Electrons at fillings 1/6, 1/3 and 3/7 of the n = 1 Landau level, near a weaker dielectric

Spin-polarized electrons on the infinite plane are confined to the n = 1 Landau level, with ν particles per flux quantum. Lengths are in magnetic lengths ℓ, and energies in e²/ℓ. A half-space with 0.25 times the host's permittivity begins at distance 0.4, which gives each unit charge an image 0.6. The pair potential is v(r) = 1/r + 0.6/√(r² + 0.64), with transform v̂(k) = 2π(1 + 0.6 exp(−0.8k))/k. The level's form factor is F = 1 − (1/2)x, with x = k². We bound ε, the least interaction energy per particle less the uniform mean field, in this projected model.

Bounds are rounded outwards: lower ones and their terms down, and upper ones (the trial states' energies) up. Gaps and percentages come from the printed numbers.

The guiding centres Rⱼ have a structure factor s = ⟨|Σⱼ exp(ik·Rⱼ)|²⟩/N ≥ 0, averaged over angles and without the mean density's peak. Write x = k² and [f] = ∫s f exp(−x/2) dx. A particle has on average aₘ = 2ν − 2(−1)ᵐ + [Lₘ] ≥ 0 partners of relative angular momentum m, with Laguerre's Lₘ(x). The statistics make aₘ = 0 for even m. With U = (1 − (1/2)x)² v̂/(4π), ε = ε₀ + [U]/2, where ε₀ = −½∫U exp(−x/2) dx = −0.62882, rounded down. Since s ≥ 0, any W ≤ U has [W] ≤ [U]. A certificate is a W whose moment the constraints bound from below. Interval arithmetic proves each inequality for all x > 0.

Those are the pair constraints. For three-fermion operators O, ⟨O†O + OO†⟩ ≥ 0 gives matrix conditions on the same unknowns. T2 is for a pair with odd m and a hole with angular momentum j about it, up to some m + j. Its diagonal is aₘ/4 + [ψ] ≥ 1, where ψ = 2(i!/(i + l)!) xˡ Lᵢ⁽ˡ⁾(x)² exp(−x/2), i = min(m, j) and l = |m − j|. T1 is for three particles, up to some total angular momentum, and starts with 3a₁ + a₃ ≥ 16 − 16/(3ν).

ν = 1/6.
W = 0.288L₀ + 0.116L₁ + 0.177L₂ + 0.058L₃ + 0.021L₄ + 0.007L₅ = 0.667 − 0.763x + 0.547x²/2 − 0.212x³/6 + 0.056x⁴/24 − 0.007x⁵/120 ≤ U

x | 0.5 | 1 | 1.4 | 2 | 5.3 | 7 | 13.3
U | 0.5333 | 0.1587 | 0.0469 | 0 | 0.6475 | 1.266 | 4.519
W | 0.3496 | 0.1444 | 0.0466 | −0.0122 | 0.6426 | 1.230 | 4.506

So [W] = 0.61 − 1.334ν + 0.116a₁ + 0.058a₃ + 0.007a₅, and ε ≥ −0.62882 + 0.19383 = −0.43499.

ν = 1/3. Use T2 for m = 1 and j = 2, with ψ = x(2 − x)² exp(−x/2). The optimum with pair constraints alone violates it, with a₁/4 + [ψ] = 0.770.
W = 0.1027L₀ + 0.010125L₁ + 0.0902L₂ + 0.0074L₃ + 0.0405ψ = 0.210425 − 0.212725x + 0.1124x²/2 − 0.0074x³/6 + 0.0405ψ ≤ U

x | 0.5 | 1 | 2 | 4 | 6.7 | 12.2
U | 0.5333 | 0.1587 | 0 | 0.2803 | 1.147 | 3.860
W | 0.1534 | 0.0772 | −0.0001 | 0.2675 | 1.147 | 3.856

So [W] = 0.39125 − 0.42085ν + 0.0074a₃ + 0.0405(a₁/4 + [ψ] − 1), and ε ≥ −0.62882 + 0.12548 = −0.50334.

ν = 3/7. Use T2 for m = 1 and j = 2, with ψ = x(2 − x)² exp(−x/2). The optimum with pair constraints alone violates it, with a₁/4 + [ψ] = 0.694.
W = 0.1149L₀ + 0.0217L₁ + 0.0926L₂ + 0.0077L₃ + 0.046ψ = 0.2369 − 0.23x + 0.1157x²/2 − 0.0077x³/6 + 0.046ψ ≤ U

x | 0.5 | 1 | 1.8 | 4 | 6.9 | 12.7
U | 0.5333 | 0.1587 | 0.0045 | 0.2803 | 1.226 | 4.155
W | 0.1765 | 0.0914 | 0.0042 | 0.2600 | 1.224 | 4.135

So [W] ≥ 0.21123 + 0.0043a₃ + 0.046(a₁/4 + [ψ] − 1) + 0.0034(3a₁ + a₃ − 32/9), and ε ≥ −0.62882 + 0.10561 = −0.52321.

Upper bounds come from Hartree–Fock states. Uniform occupation gives νε₀, and each density wave adds its direct energy less its exchange.

State | ν = 1/6 | ν = 1/3 | ν = 3/7
uniform occupation | −0.1048 | −0.2096 | −0.2694
stripes | −0.3486 (period 5.8) | −0.4339 (period 5.1) | −0.4666 (period 5.1)
triangular Wigner crystal | −0.4049 | −0.4534 | −0.4686
triangular crystal of 2-particle bubbles | −0.3071 | −0.4476 | −0.4787
triangular crystal of 3-particle bubbles | – | −0.4029 | −0.4605

Optimized lower bounds follow, first from the pair constraints up to a given m, and last with one group of them left out.

Constraints | ν = 1/6 | ν = 1/3 | ν = 3/7 | Time
s ≥ 0 alone | −0.6289 | −0.6289 | −0.6289 | –
m ≤ 1 | −0.6289 | −0.6289 | −0.6289 | 0.05 s
m ≤ 3 | −0.4579 | −0.5082 | −0.5297 | 0.06 s
m ≤ 5 | −0.4338 | −0.5073 | −0.5295 | 0.09 s
m ≤ 7 | −0.4274 | −0.5064 | −0.5292 | 0.07 s
m ≤ 11 | −0.4263 | −0.5062 | −0.5288 | 0.1 s
m ≤ 15 | −0.4261 | −0.5060 | −0.5287 | 0.1 s
m ≤ 19 | −0.4259 | −0.5059 | −0.5287 | 0.1 s
pairs and T1 to 15 | −0.4259 | −0.5059 | −0.5216 | 0.2 s
pairs and T2 to 4 | −0.4259 | −0.5031 | −0.5225 | 0.2 s
pairs and T2 to 10 | −0.4257 | −0.4942 | −0.5136 | 0.3 s
pairs and T1 to 15 and T2 to 16 | −0.4252 | −0.4895 | −0.5095 | 1.6 s
m ≤ 19 without the statistics' zeros | −0.4261 | −0.5064 | −0.5292 | –
m ≤ 19 without aₘ ≥ 0 | −0.4895 | −0.5174 | −0.5333 | –

With gaps relative to the best trial state's gain over uniform occupation:
At ν = 1/6, −0.4252 ≤ ε ≤ −0.4049 (6.8%); T1 and T2 close 3.3% of the gap that pairs leave.
At ν = 1/3, −0.4895 ≤ ε ≤ −0.4534 (15%); T1 and T2 close 31% of the gap that pairs leave.
At ν = 3/7, −0.5095 ≤ ε ≤ −0.4787 (15%); T1 and T2 close 38% of the gap that pairs leave.

The first amplitudes at the relaxations' optima are uncertified, and 0 means under 0.0005.

m | 1 | 3 | 5 | 7
pseudopotential Vₘ | 0.639 | 0.487 | 0.367 | 0.308
ν = 1/6: aₘ with pair constraints | 0 | 0 | 0 | 0
with T1 and T2 | 0 | 0 | 0 | 0
in the best trial state | 0.002 | 0.05 | 0.29 | 0.81
ν = 1/3: aₘ with pair constraints | 0.13 | 0 | 5.02 | 1.34
with T1 and T2 | 0.61 | 0 | 2.84 | 1.51
in the best trial state | 0.28 | 1.40 | 2.08 | 1.52
ν = 3/7: aₘ with pair constraints | 0.88 | 0 | 5.17 | 1.71
with T1 and T2 | 1.13 | 0.49 | 3.01 | 1.87
in the best trial state | 1.21 | 1.09 | 1.87 | 2.22